Ten s and d bosons between the U(5), O(6) and SU(3) limits: the lowest L = 0 level

In the interacting boson model of a nucleus, ten bosons occupy one s and five d states. With n_d the number of d bosons, d̃_m = (−1)^m d_(−m) and T_k = [d† × d̃] coupled to rank k,
H = −Q·Q + n_d², Q = d†s + s†d̃ − 0.8 (√7/2) T₂,
in units of the quadrupole strength. Bound E, the lowest energy with angular momentum L = 0.

After allowing for any numerical error, bounds are rounded outwards (lower ones down, upper ones up), and gaps come from the printed numbers. In the pair matrices, diagonal elements are rounded down, and the others away from zero.

Q = 0.2 Q′ + 0.8 Q″ mixes generators of O(6) and SU(3), so Q·Q = 0.2 Q′·Q′ + 0.8 Q″·Q″ − 0.28 T₂·T₂. In the labels σ of O(6) and τ of O(5), Q′·Q′ = σ(σ + 4) − τ(τ + 3), while Q″·Q″ = C/2 − 3L(L + 1)/8 with the SU(3) Casimir C = λ² + μ² + λμ + 3λ + 3μ, and T₂·T₂ = [4n_d(n_d + 5) − 4τ(τ + 3) + L(L + 1)]/14. So at L = 0, H = f − 0.2 σ(σ + 4) − 0.4 C, with f = 0.4 n_d + 1.08 n_d² + 0.12 τ(τ + 3), and E is at least the sum of the parts' minima. This L allows τ = 0, 3, 6, 9 with n_d = τ, τ + 2, …, and f is least at n_d = 0, τ = 0. With σ ≤ 10 and C ≤ 20·23 (at λ = 20, μ = 0), E ≥ 0 − 28 − 184 ≥ −212.00. The first two parts both conserve τ, and together are tridiagonal in n_d, since σ(σ + 4) = 10·14 − P†P with P = d̃·d̃ − s². At τ = 0 the diagonal is (−10, −9.68, 2.48, 26.48, 62.32, 110) and the off-diagonal −0.2·(√900, √1568, √1620, √1056, √260), with no eigenvalue below −17.71. Next, τ = 3 has none below −8.45, τ = 6 none below 21.70 and τ = 9 none below 76.04. So E ≥ −17.71 − 184 ≥ −201.71.

H is also a sum over 45 pairs, once one-body terms are shared among 9 partners. On the pair states (s², d²) of spin 0, (sd, d²) of spin 2 and d² of spin 4, the pair Hamiltonian, rounded so that its lowest eigenvalues can only fall, is [−1.1112, −4.4722; −4.4722, −0.4889], [−2.68, 2.9934; 2.9934, 2.2311] and 1.1111, with lowest eigenvalues ≥ −5.2831, −4.0962 and 1.1111. So E ≥ 45·(−5.2831) ≥ −237.74. Fixing ⟨L·L⟩ = 0 gives −182.08. That optimum is no state, since its unrounded moments give Var(n_d) ≈ −15.

Squares of one-body operators can't be negative, so they can be subtracted from H first, as can any multiple of L·L, which vanishes in this sector. The best choice, rounded, is 0.609 (n_d − 4.95)² + 0.4949 L·L. The pair matrices become [−1.4428, −4.4722; −4.4722, 4.4449], [−2.7394, 2.9934; 2.9934, 4.1955] and −3.8531, with lowest eigenvalues ≥ −3.8531, −3.8528 and −3.8531. So E ≥ 45·(−3.8531) ≥ −173.39. Unrounded, the bound is −173.38. Reoptimized, it falls to −177.86 without the squares in n_d, while any other one kind can be left out to these digits.

The lowest L = 0 states of the three symmetry limits, and diagonalization (203 states), give upper bounds. The relaxations' moments are uncertified.
source | bound on E | ⟨n_d⟩ | ⟨n_d²⟩ | ⟨Q·Q⟩
U(5) vibrator | ≤ −49.99 | 0 | 0 | 50.00
O(6) γ-soft rotor | ≤ −133.19 | 4.09 | 19.64 | 152.83
SU(3) rotor | ≤ −159.83 | 6.32 | 42.35 | 202.19
diagonalization | ≤ −171.53 | 4.88 | 26.32 | 197.86
with squares (30 ms) | ≥ −173.38 | 4.95 | 24.49 | 197.86
pairs and L·L (20 ms) | ≥ −182.08 | 5.62 | 16.87 | 198.95
So −173.38 ≤ E ≤ −171.53, with the lower bound from the unrounded squares, which aren't printed. Relative to the quadrupole energy 197.86, the gaps are 20% for the separate Casimirs, 15% for the tridiagonal bound, 5.3% for pairs with ⟨L·L⟩ fixed and 0.94% with squares.

Two lower bounds and the upper bound, for even L up to 8:
L | tridiagonal | with squares | E ≤
0 | −201.71 | −173.38 | −171.53
2 | −198.35 | −170.41 | −168.63
4 | −191.02 | −163.43 | −161.81
6 | −179.01 | −152.39 | −150.98
8 | −161.98 | −137.16 | −136.01
E(2) − E(0) lies between 1.12 and 4.75, and the ratio [E(4) − E(0)]/[E(2) − E(0)] between 2.09 and 8.68, which excludes a harmonic vibrator's 2.